Adsorbed layer on the rectangular lattice, with V₁, V₂, V₅ and W

The infinite rectangular lattice consists of the integer points (x, y), with metric R² = x² + 2y². Each site has an occupation n = 0 or 1, and H = Σ V nᵢnⱼ + Σ W nᵢnⱼnₖ, counting each pair once, with couplings labelled by symmetry class. The particles model adatoms on the hollow sites of an fcc(110) face, ignoring any lower symmetry of the substrate. W acts on every image of the right triangle (0,0), (1,0), (0,1) (4 per site).

class | R² | example | pairs per site
1 | 1 | (0,0) to (1,0) | 1
2 | 2 | (0,0) to (0,1) | 1
5 | 6 | (0,0) to (2,1) | 2

Bound the least energy per site E₀ at each coverage θ from 0 to 1, for (V₁, V₂, V₅, W) = (−10, 5, 2, −1), (20, −1, 1, −2), (5, −1, 1, −1), (3, −1, 1, 1), (12, −7, 2, 1), (10, 3, 1, 1), (20, −5, 2, 3), (−5, 1, 1, 2), (20, 5, −7, 9) and (12, 7, −8, −1).

With spatial averages θ = ⟨n⟩, P = ⟨nᵢnⱼ⟩ and T = ⟨nᵢnⱼnₖ⟩, the energy per site is E = V₁P₁ + V₂P₂ + 2V₅P₅ + 4WT. An inequality that holds in every state of a small cluster can be averaged over all the cluster's symmetry images. That makes it a linear constraint on these moments in any configuration, periodic or not. Below, a, b, c, … are the values on a cluster's sites, in order, and brackets give the classes of their pairs. Coexisting domains of two structures attain the chord between their points (θ, E). Kanamori's method proves a chord to be E₀ by writing E minus the chord as a sum of nonnegative terms.

For (−10, 5, 2, −1), E = −10P₁ + 5P₂ + 4P₅ − 4T. A search of periodic cells suggests these structures, with moments (θ, P₁, P₂, P₅, T):
I: the empty lattice; (0, 0, 0, 0, 0); E = 0
II: particles only where y ≡ 0 mod 2 (2-site cell); (1/2, 1/2, 0, 0, 0); E = −5
III: the full lattice; (1, 1, 1, 1, 1); E = −5

On the right triangle a (0,0), b (1,0), c (0,1) [ac in class 2; abc in T], L₁ = ⟨ac(1−b)⟩ = P₂ − T ≥ 0.
On the right triangle a (0,0), b (1,0), c (0,1) [ab in class 1; ac in 2; abc in T], L₂ = ⟨a(1−b)(1−c)⟩ = θ − P₁ − P₂ + T ≥ 0.
Chord I–II is exact, as E + 10θ = 14L₁ + 10L₂ + P₂ + 4P₅ ≥ 0.
On (0,0), (2,1) [in class 5], L₃ = ⟨(1−a)(1−b)⟩ = 1 − 2θ + P₅ ≥ 0.
On (0,0), (0,1) [in class 2], L₄ = ⟨(1−a)(1−b)⟩ = 1 − 2θ + P₂ ≥ 0.
Chord II–III is exact, as E + 5 = 14L₁ + 10L₂ + 4L₃ + L₄ ≥ 0.

So at chemical potential μ the ground state has θ = 1/2 for −10 < μ < 0. A linear program at fixed θ also bounds E₀, starting from the range that the one-site moment leaves each term alone (Fréchet's inequalities). The table gives its bound at the θ of II as larger clusters are admitted, and the gap there, relative to the 17/4 by which II beats a random arrangement with the same θ, which has E = −3/4.

θ | 1/2 | gap
each term alone (Fréchet) | −7 | 47%
plus L on ≤ 3 sites | −5 | 0

For (20, −1, 1, −2), E = 20P₁ − P₂ + 2P₅ − 8T. The candidates are:
I: θ = 0, E = 0
IV: particles only where x ≡ 0 mod 3 (3-site cell); (1/3, 0, 1/3, 0, 0); E = −1/3
V: particles only where x + y ≡ 0 mod 2 (2-site cell); (1/2, 0, 0, 0, 0); E = 0
VI: vacancies only where x ≡ 0 mod 3 (3-site cell); (2/3, 1/3, 2/3, 1/3, 1/3); E = 4
III: θ = 1, E = 13

On (0,0), (1,0), (0,1) [ab in class 1; abc in T], L₅ = ⟨ab(1−c)⟩ = P₁ − T ≥ 0.
Chord I–IV is exact, as E + θ = L₂ + 9L₅ + 12P₁ + 2P₅ ≥ 0.
On the parallelogram a (0,1), b (0,0), c (−1,0), d (1,1) [bc, da in 1; ab in 2; cd in 5], one of a = b, b ≠ c, c ≠ d, d ≠ a must fail. Their failure rates obey (2θ − 2P₂) + 2(1 − 2θ + 2P₁) + (1 − 2θ + 2P₅) ≥ 1, or L₆ = 1 − 2θ + 2P₁ − P₂ + P₅ ≥ 0.
Chord IV–V is exact, as E − (2θ − 1) = 8L₅ + L₆ + 10P₁ + P₅ ≥ 0.
On (0,0), (1,0) [in class 1], L₇ = ⟨(1−a)(1−b)⟩ = 1 − 2θ + P₁ ≥ 0.
Chord V–VI is exact, as E − (24θ − 12) = L₃ + 8L₅ + L₆ + 10L₇ ≥ 0.
Chord VI–III is exact, as E − (27θ − 14) = L₂ + 2L₃ + 9L₅ + 12L₇ ≥ 0.
So θ = 1/3 for −1 < μ < 2, θ = 1/2 for 2 < μ < 24 and θ = 2/3 for 24 < μ < 27. At θ = 1/2 the linear program's bound, with Fréchet's inequalities always kept, drops from 0 to −7/2 without L₅ and −1/2 without L₆. No other single L matters there.

For (5, −1, 1, −1), E = 5P₁ − P₂ + 2P₅ − 4T. The candidates are:
I: θ = 0, E = 0
IV: θ = 1/3, E = −1/3
VII: particles only where x ≡ 0, 1 mod 4 (4-site cell); (1/2, 1/4, 1/2, 0, 1/4); E = −1/4
VI: θ = 2/3, E = 1/3
III: θ = 1, E = 2

Chord I–IV is exact, as E + θ = L₂ + 5L₅ + P₁ + 2P₅ ≥ 0.
Chord IV–VII is exact, as E − ((1/2)θ − 1/2) = (1/2)L₂ + (9/2)L₅ + (1/2)L₆ + (3/2)P₅ ≥ 0.
Chord VII–VI is exact, as E − ((7/2)θ − 2) = (1/2)L₂ + (3/2)L₃ + (9/2)L₅ + (1/2)L₆ ≥ 0.
Chord VI–III is exact, as E − (5θ − 3) = L₂ + 2L₃ + 5L₅ + L₇ ≥ 0.
So θ = 1/3 for −1 < μ < 1/2, θ = 1/2 for 1/2 < μ < 7/2 and θ = 2/3 for 7/2 < μ < 5. At θ = 1/2 the linear program's bound drops from −1/4 to −3/2 without L₅ and −1/2 without L₆. No other single L matters there.

For (3, −1, 1, 1), E = 3P₁ − P₂ + 2P₅ + 4T. The candidates are:
I: θ = 0, E = 0
IV: θ = 1/3, E = −1/3
V: θ = 1/2, E = 0
VIII: vacancies only where 2x + y ≡ 0 mod 4 (4-site cell); (3/4, 1/2, 1/2, 1/2, 1/4); E = 3
III: θ = 1, E = 8

Chord I–IV is exact, as E + θ = L₂ + 4P₁ + 2P₅ + 3T ≥ 0.
Chord IV–V is exact, as E − (2θ − 1) = L₆ + P₁ + P₅ + 4T ≥ 0.
On the parallelogram a (−1,0), b (0,0), c (0,1), d (1,1) [bc in 2; ad in 5; abc, bcd in T], L₈ = ⟨abcd + (1−a)(1−c)(1−d) + c(1−a)(1−b)(1−d)⟩ = 1 − 2θ − P₂ + P₅ + 2T ≥ 0.
Chord V–VIII is exact, as E − (12θ − 6) = L₄ + 3L₇ + 2L₈ ≥ 0.
Chord VIII–III is exact, as E − (20θ − 12) = 4L₂ + 2L₃ + 3L₄ + 7L₇ ≥ 0.
So θ = 1/3 for −1 < μ < 2, θ = 1/2 for 2 < μ < 12 and θ = 3/4 for 12 < μ < 20.

For (12, −7, 2, 1), E = 12P₁ − 7P₂ + 4P₅ + 4T. The candidates are:
I: θ = 0, E = 0
IV: θ = 1/3, E = −7/3
IX: particles only where x ≡ 0 mod 2 (2-site cell); (1/2, 0, 1/2, 1/2, 0); E = −3/2
VI: θ = 2/3, E = 2
III: θ = 1, E = 13

Chord I–IV is exact, as E + 7θ = 7L₂ + 3L₅ + 16P₁ + 4P₅ ≥ 0.
Chord IV–IX is exact, as E − (5θ − 4) = 3L₂ + 4L₆ + 7P₁ + T ≥ 0.
Chord IX–VI is exact, as E − (21θ − 12) = 3L₂ + (7/2)L₆ + 8L₇ + (1/2)L₈ ≥ 0.
Chord VI–III is exact, as E − (33θ − 20) = 7L₂ + 4L₃ + 3L₅ + 16L₇ ≥ 0.
So θ = 1/3 for −7 < μ < 5, θ = 1/2 for 5 < μ < 21 and θ = 2/3 for 21 < μ < 33.

For (10, 3, 1, 1), E = 10P₁ + 3P₂ + 2P₅ + 4T. The candidates are:
I: θ = 0, E = 0
V: θ = 1/2, E = 0
VIII: θ = 3/4, E = 17/2
III: θ = 1, E = 19

Chord I–V is exact, as E = 10P₁ + 3P₂ + 2P₅ + 4T ≥ 0.
Chord V–VIII is exact, as E − (34θ − 17) = 5L₄ + 10L₇ + 2L₈ ≥ 0.
Chord VIII–III is exact, as E − (42θ − 23) = 4L₂ + 2L₃ + 7L₄ + 14L₇ ≥ 0.
So θ = 1/2 for 0 < μ < 34 and θ = 3/4 for 34 < μ < 42.

For (20, −5, 2, 3), E = 20P₁ − 5P₂ + 4P₅ + 12T. The candidates are:
I: θ = 0, E = 0
IV: θ = 1/3, E = −5/3
IX: θ = 1/2, E = −1/2
VIII: θ = 3/4, E = 25/2
III: θ = 1, E = 31

Chord I–IV is exact, as E + 5θ = 5L₂ + 25P₁ + 4P₅ + 7T ≥ 0.
Chord IV–IX is exact, as E − (7θ − 4) = L₂ + 4L₆ + 13P₁ + 11T ≥ 0.
On the rectangle a (0,0), b (1,0), c (0,1), d (1,1), add these lines, whose means follow the arrows:
  −(a + b + c + d) → −4θ
  abc + abd + acd + bcd → 4T
Over 2⁴ states the least sum is −2, so L₉ = 1 − 2θ + 2T ≥ 0.
Chord IX–VIII is exact, as E − (52θ − 53/2) = L₂ + 21L₇ + 4L₈ + (3/2)L₉ ≥ 0.
Chord VIII–III is exact, as E − (74θ − 43) = 12L₂ + 4L₃ + 7L₄ + 32L₇ ≥ 0.
So θ = 1/3 for −5 < μ < 7, θ = 1/2 for 7 < μ < 52 and θ = 3/4 for 52 < μ < 74.

For (−5, 1, 1, 2), E = −5P₁ + P₂ + 2P₅ + 8T. The candidates are:
I: θ = 0, E = 0
II: θ = 1/2, E = −5/2
VIII: θ = 3/4, E = 1
III: θ = 1, E = 6

Chord I–II is exact, as E + 5θ = 5L₂ + 6P₂ + 2P₅ + 3T ≥ 0.
Chord II–VIII is exact, as E − (14θ − 19/2) = 5L₂ + 2L₃ + 6L₄ + (3/2)L₉ ≥ 0.
Chord VIII–III is exact, as E − (20θ − 14) = 8L₂ + 2L₃ + 9L₄ + 3L₇ ≥ 0.
So θ = 1/2 for −5 < μ < 14 and θ = 3/4 for 14 < μ < 20.

For (20, 5, −7, 9), E = 20P₁ + 5P₂ − 14P₅ + 36T. The candidates are:
I: θ = 0, E = 0
X: particles only where x + 2y ≡ 0 mod 4 (4-site cell); (1/4, 0, 0, 1/4, 0); E = −7/2
IX: θ = 1/2, E = −9/2
XI: vacancies only where x + 2y ≡ 0 mod 4 (4-site cell); (3/4, 1/2, 1/2, 3/4, 1/4); E = 11
III: θ = 1, E = 47

On the sites of L₃, L₁₀ = ⟨b(1−a)⟩ = θ − P₅ ≥ 0.
Chord I–X is exact, as E + 14θ = 14L₁₀ + 20P₁ + 5P₂ + 36T ≥ 0.
On a (0,0), b (1,0), c (2,0), d (0,1), e (1,1) [ab, bc, de in 1; ad, be in 2; ae, bd in a further class 3, with R² = 3; cd in 5; abd, ade, bde in T], L₁₁ = ⟨2bc(1−d) + 2d(1−b)(1−c) + abe(1−d) + (1−a)(1−b)(1−d)(1−e)⟩ = 1 − 2θ + 4P₁ + 2P₂ − 2P₅ − 3T ≥ 0.
Chord X–IX is exact, as E − (−4θ − 5/2) = 9L₁₀ + (5/2)L₁₁ + 10P₁ + (87/2)T ≥ 0.
On the parallelogram a (−1,0), b (0,0), c (0,1), d (1,1), add:
  −2(b + c) → −4θ
  2(ab + cd) → 4P₁
  2bc → 2P₂
  −2ad → −2P₅
  −(abc + bcd) → −2T
Over 2⁴ states the least sum is −2, so L₁₂ = 1 − 2θ + 2P₁ + P₂ − P₅ − T ≥ 0.
Chord IX–XI is exact, as E − (62θ − 71/2) = 10L₇ + (41/2)L₉ + 9L₁₀ + 5L₁₂ ≥ 0.
Chord XI–III is exact, as E − (144θ − 97) = 36L₂ + 41L₄ + 56L₇ + 14L₁₀ ≥ 0.
So θ = 1/4 for −14 < μ < −4, θ = 1/2 for −4 < μ < 62 and θ = 3/4 for 62 < μ < 144.

For (12, 7, −8, −1), E = 12P₁ + 7P₂ − 16P₅ − 4T. The candidates are:
I: θ = 0, E = 0
X: θ = 1/4, E = −4
XII: particles only where x + 2y ≡ 0, 1 mod 4 (4-site cell); (1/2, 1/4, 0, 1/2, 0); E = −5
XI: θ = 3/4, E = −7/2
III: θ = 1, E = −1

Chord I–X is exact, as E + 16θ = 4L₁ + 16L₁₀ + 12P₁ + 3P₂ ≥ 0.
Chord X–XII is exact, as E − (−4θ − 3) = 10L₁₀ + 3L₁₁ + P₂ + 5T ≥ 0.
Chord XII–XI is exact, as E − (6θ − 8) = L₄ + L₉ + 10L₁₀ + 6L₁₂ ≥ 0.
Chord XI–III is exact, as E − (10θ − 11) = 3L₄ + 4L₇ + 12L₁₀ + 4L₁₂ ≥ 0.
So θ = 1/4 for −16 < μ < −4, θ = 1/2 for −4 < μ < 6 and θ = 3/4 for 6 < μ < 10.

The searches whose results were kept took 0.7 s.